Bazley's projection for a perturbed oscillator on the line

(a) A particle on the line has H = −d²/dx² + V with V = V₀ + P, V₀ = x²/4 and P = 1/(2(x² + 2)²) (ħ²/2m = 1). E₀ is its lowest energy. Bound E₀ from below using only matrix elements of 1/P.
(b) As in (a), with P = 1/(2(x² + 4)²).

Bounds are rounded outwards (lower ones down, upper ones up). Gaps and percentages come from the rounded numbers as printed.

(a) The ground state has no node, so work among even states. By symmetry all formulas are written for x > 0.

With V₀ alone the levels are eₙ = (1/2)(4n + 1), so E₀ ≥ 1/2. As P > 0, Cauchy–Schwarz gives P ≥ Σ|φᵢ⟩(M⁻¹)ᵢⱼ⟨φⱼ| over the first few eigenfunctions, with Mᵢⱼ = (φᵢ, φⱼ/P). This leaves all other levels unmoved. Here 1/P = 2x⁴ + 8x² + 8. In units of ‖φ₀‖², integrals are averages over e^(−x²/2), with ⟨xⁿ⁺²⟩/⟨xⁿ⟩ = n + 1.

Start with φ₀ = e^(−x²/4):
  M₀₀ = ⟨8 + 8x² + 2x⁴⟩ = 8 + 8 + 6 = 22
The lowest level moves to 1/2 + 1/22 = 6/11, which is under e₁ = 5/2 and so bounds E₀.

Add φ₁ = (1 − x²)e^(−x²/4), of energy 5/2 and squared norm 2:
  M₀₁ = ⟨8 − 6x⁴ − 2x⁶⟩ = 8 − 18 − 30 = −40
  M₁₁ = ⟨8 − 8x² − 6x⁴ + 4x⁶ + 2x⁸⟩ = 8 − 8 − 18 + 60 + 210 = 252
On this span the operator is diag(e) + M⁻¹diag(‖φ‖²) = [[278/493, 10/493], [5/493, 1238/493]]. Its characteristic equation 493E² − 1516E + 698 = 0 has no root below 0.563, which is under e₂ = 9/2 and so bounds E₀.

Upper bound. Take ψ = (2 + x²)φ with φ = e^(−x²/2), where the prefactor cancels the denominator of P. Averaging over the normalized φ², ⟨xⁿ⁺²⟩/⟨xⁿ⟩ = (n + 1)/2, so ⟨x²⟩ = 1/2, ⟨x⁴⟩ = 3/4 and ⟨x⁶⟩ = 15/8. Then
  norm = ⟨x⁴ + 4x² + 4⟩ = 3/4 + 2 + 4 = 27/4
  kinetic = ⟨x⁶⟩ = 15/8
  potential = ⟨x⁶/4 + x⁴ + x² + 1/2⟩ = 15/32 + 3/4 + 1/2 + 1/2 = 71/32
and E₀ ≤ (15/8 + 71/32)/(27/4) = 131/216 < 0.6065.

So 0.5630 ≤ E₀ ≤ 0.6065, a gap of 56% of the shift that P causes (0.0771). Numerically (uncertified) E₀ ≈ 0.57706. On the same scale the lower bounds 0.5000, 0.5454 and 0.5630 miss it by 100%, 41% and 18%, and the upper by 38%.

(b) With V₀ alone the levels are eₙ = (1/2)(4n + 1), so E₀ ≥ 1/2. Here 1/P = 2x⁴ + 16x² + 32.

Start with φ₀ = e^(−x²/4):
  M₀₀ = ⟨32 + 16x² + 2x⁴⟩ = 32 + 16 + 6 = 54
The lowest level moves to 1/2 + 1/54 = 14/27, which is under e₁ = 5/2 and so bounds E₀.

Add φ₁ = (1 − x²)e^(−x²/4), of energy 5/2 and squared norm 2:
  M₀₁ = ⟨32 − 16x² − 14x⁴ − 2x⁶⟩ = 32 − 16 − 42 − 30 = −56
  M₁₁ = ⟨32 − 48x² + 2x⁴ + 12x⁶ + 2x⁸⟩ = 32 − 48 + 6 + 180 + 210 = 380
On this span the operator is diag(e) + M⁻¹diag(‖φ‖²) = [[1134/2173, 14/2173], [7/2173, 5446/2173]]. Its characteristic equation 2173E² − 6580E + 2842 = 0 has no root below 0.5218, which is under e₂ = 9/2 and so bounds E₀.

Upper bound. Take ψ = (4 + x²)φ with φ = e^(−2x²/5), where the prefactor cancels the denominator of P. Averaging over the normalized φ², ⟨xⁿ⁺²⟩/⟨xⁿ⟩ = 5(n + 1)/8, so ⟨x²⟩ = 5/8, ⟨x⁴⟩ = 75/64 and ⟨x⁶⟩ = 1875/512. Then
  norm = ⟨x⁴ + 8x² + 16⟩ = 75/64 + 5 + 16 = 1419/64
  kinetic = ⟨16x⁶/25 + 48x⁴/25 + 36x²/25⟩ = 75/32 + 9/4 + 9/10 = 879/160
  potential = ⟨x⁶/4 + 2x⁴ + 4x² + 1/2⟩ = 1875/2048 + 75/32 + 5/2 + 1/2 = 12819/2048
and E₀ ≤ (879/160 + 12819/2048)/(1419/64) = 3647/6880 < 0.5301.

So 0.5218 ≤ E₀ ≤ 0.5301, a gap of 36% of the shift that P causes (0.0230). Numerically (uncertified) E₀ ≈ 0.52297. On the same scale the lower bounds 0.5000, 0.5185 and 0.5218 miss it by 100%, 19% and 5.1%, and the upper by 31%.